Onsager's lower bound for Ta³⁰⁺

Ta³⁰⁺ (technetium-like tantalum) has 43 electrons and a fixed nucleus, with H = Σᵢ(−½∇ᵢ² − 73/rᵢ) + W (continuum, nonrelativistic, atomic units), where W sums 1/rᵢⱼ over 903 pairs. Bound its lowest energy E by replacing W with a one-electron potential.

Bounds are rounded outwards (lower ones down, upper ones up). Gaps and percentages come from the printed numbers.

The Hartree–Fock determinant [Kr] 4d⁷ ⁴F gives E ≤ −14345. Its repulsion, 3605, is a spherical Hartree energy of 3859 less X = 254 for exchange and self-interaction. Dropping W leaves hydrogenic shells with 2, 8, 18 and 15 electrons, so E ≥ −73²(2/2 + 8/8 + 18/18 + 15/32) ≥ −18485.

Smear each electron into a unit cloud ∝ exp(−|x − xᵢ|²/s²). By Newton's theorem two clouds repel by at most 1/rᵢⱼ, and the 43 clouds minus any screening charge σ have positive Coulomb energy, a square that we drop. If σ is a sum of Gaussians with charges q and radii a,

W ≥ Σᵢu(rᵢ) − D,  u(r) = Σq erf(r/√(a² + s²))/r − 1/(√(2π)s),  D = ΣΣqq′/√(π(a² + a′²)).

The electrons are now independent, so E is at least the sum of the 43 lowest levels of −½∇² − 73/r + u, less D. One Gaussian, with q = 37.1, a = 0.16 and s = 0.05, makes u = 37.1 erf(r/√0.0281)/r − 1/(0.05√(2π)) and D = 37.1²/(0.16√(2π)) ≤ 3431.93. Sturm counts bound the levels from below, per electron: 1s² −2424.40, 2s² −445.47, 2p⁶ −439.82, 3s² −134.12, 3p⁶ −127.56, 3d¹⁰ −112.38, 4s² −66.93, 4p⁶ −64.05, 4d⁷ −58.08, so E ≥ −11460.78 − 3431.93 ≥ −14893.

Mean radii run from 0.021 to 0.46, so let each electron take, at each r, the allowed s that makes u largest. Each row refits the parameters (the first four rows start from the later ones), and its gap is measured from −14345.

Gaussians in σ | total charge | allowed widths | E ≥ | gap | gap/X | seconds
1 | 37.1 | 0.05 | −14893 | 548 | 2.16 | 0.9
4 | 42.96 | 0.044 | −14770 | 425 | 1.67 | 1
4 | 43 | 0.027, 0.078 | −14651 | 306 | 1.20 | 1
4 | 43.01 | 0.023, 0.051, 0.12 | −14617 | 272 | 1.07 | 1
1 | 34.9 | all | −14780 | 435 | 1.71 | 0.6
2 | 41.4 | all | −14607 | 262 | 1.03 | 0.8
3 | 42.7 | all | −14587 | 242 | 0.953 | 2
4 | 42.8 | all | −14585 | 240 | 0.945 | 3

Of the first row's gap, more Gaussians alone remove 22%, free widths alone 21%, and both 56%.

With the single width 0.044, (q, a) = (0.56, 0.048), (5.6, 0.059), (16.5, 0.14), (20.3, 0.36) gives D ≤ 3615.80 and, per electron, the lower bounds 1s² −2392.33, 2s² −433.57, 2p⁶ −423.41, 3s² −132.94, 3p⁶ −126.37, 3d¹⁰ −111.74, 4s² −59.97, 4p⁶ −57.04, 4d⁷ −51.13, so E ≥ −11153.85 − 3615.80 ≥ −14770.

The last row's (q, a) = (1.6, 0.02), (5.9, 0.056), (16.6, 0.15), (18.7, 0.38) gives D ≤ 3736.68 (the unrounded sum of self-energies near 51.1, 248, 733, 367 and cross terms near 179, 198, 88.7, 690, 324, 857). At a few radii, with one term for each Gaussian and the smeared electron's self-energy last, adding the terms as rounded:

r | best s | u(r) | screened charge 73 − ru
0.01 | 0.014 | 70 + 114 + 124 + 55 − 28 = 335 | 69.7
0.02 | 0.016 | 58 + 110 + 123 + 55 − 25 = 321 | 66.6
0.05 | 0.025 | 31.1 + 88.6 + 118.9 + 55.1 − 16.0 = 277.7 | 59.1
0.1 | 0.040 | 16.0 + 56.6 + 105.9 + 54.0 − 10.0 = 222.5 | 50.8
0.2 | 0.068 | 8.0 + 29.5 + 75.9 + 50.1 − 5.9 = 157.6 | 41.5
0.5 | 0.17 | 3.20 + 11.80 + 33.14 + 34.06 − 2.35 = 79.85 | 33.1
1 | 0.40 | 1.60 + 5.90 + 16.58 + 18.51 − 1.00 = 41.59 | 31.4

Its lowest levels, beside those of the bare nucleus:

subshell | electrons | −73²/2n² | level ≥ | running sum
1s | 2 | −2665 | −2344.11 | −4688.22
2s | 2 | −666 | −424.42 | −5537.06
2p | 6 | −666 | −409.88 | −7996.34
3s | 2 | −296 | −130.11 | −8256.56
3p | 6 | −296 | −123.25 | −8996.06
3d | 10 | −296 | −110.22 | −10098.26
4s | 2 | −167 | −55.18 | −10208.62
4p | 6 | −167 | −52.16 | −10521.58
4d | 7 | −167 | −46.64 | −10848.06

So E ≥ −10848.06 − 3736.68 ≥ −14585, and the gap of 240 is 1.7% of the upper bound's size and 6.7% of the repulsion. Deleting each Gaussian in turn, without refitting, costs 51, 295, 850 and 388.

Evaluating each step in the determinant splits the gap (uncertified):

source | first row | last row
smearing | 245.2 | 105.5
square: clouds about their spherical mean | 179.0 | 131.2
square: that mean minus σ | 109.5 | 0.3
the rest: orbital relaxation, mesh and rounding | 14.3 | 3.0

The hole energy, u minus the potential of σ, stands in for exchange. Per electron:

orbital | ⟨r⟩ | s there | exchange | hole energy | ratio
1s | 0.021 | 0.016 | −25.5 | −38.6 | 1.5
2s | 0.088 | 0.036 | −10.4 | −18.1 | 1.7
2p | 0.074 | 0.032 | −10.4 | −20.2 | 1.9
3s | 0.22 | 0.074 | −5.06 | −9.22 | 1.8
3p | 0.21 | 0.070 | −4.92 | −9.72 | 2.0
3d | 0.19 | 0.065 | −4.72 | −10.2 | 2.2
4s | 0.46 | 0.15 | −2.46 | −4.66 | 1.9
4p | 0.46 | 0.15 | −2.26 | −4.72 | 2.1
4d | 0.45 | 0.15 | −2.07 | −4.72 | 2.3

Summed over the determinant's electrons, hole energies overshoot exchange by 26, 74, 92 and 38 in shells n = 1, 2, 3 and 4. The gap is 5.3 times the 4d orbital's binding energy, 45.0, far too coarse for ionization energies.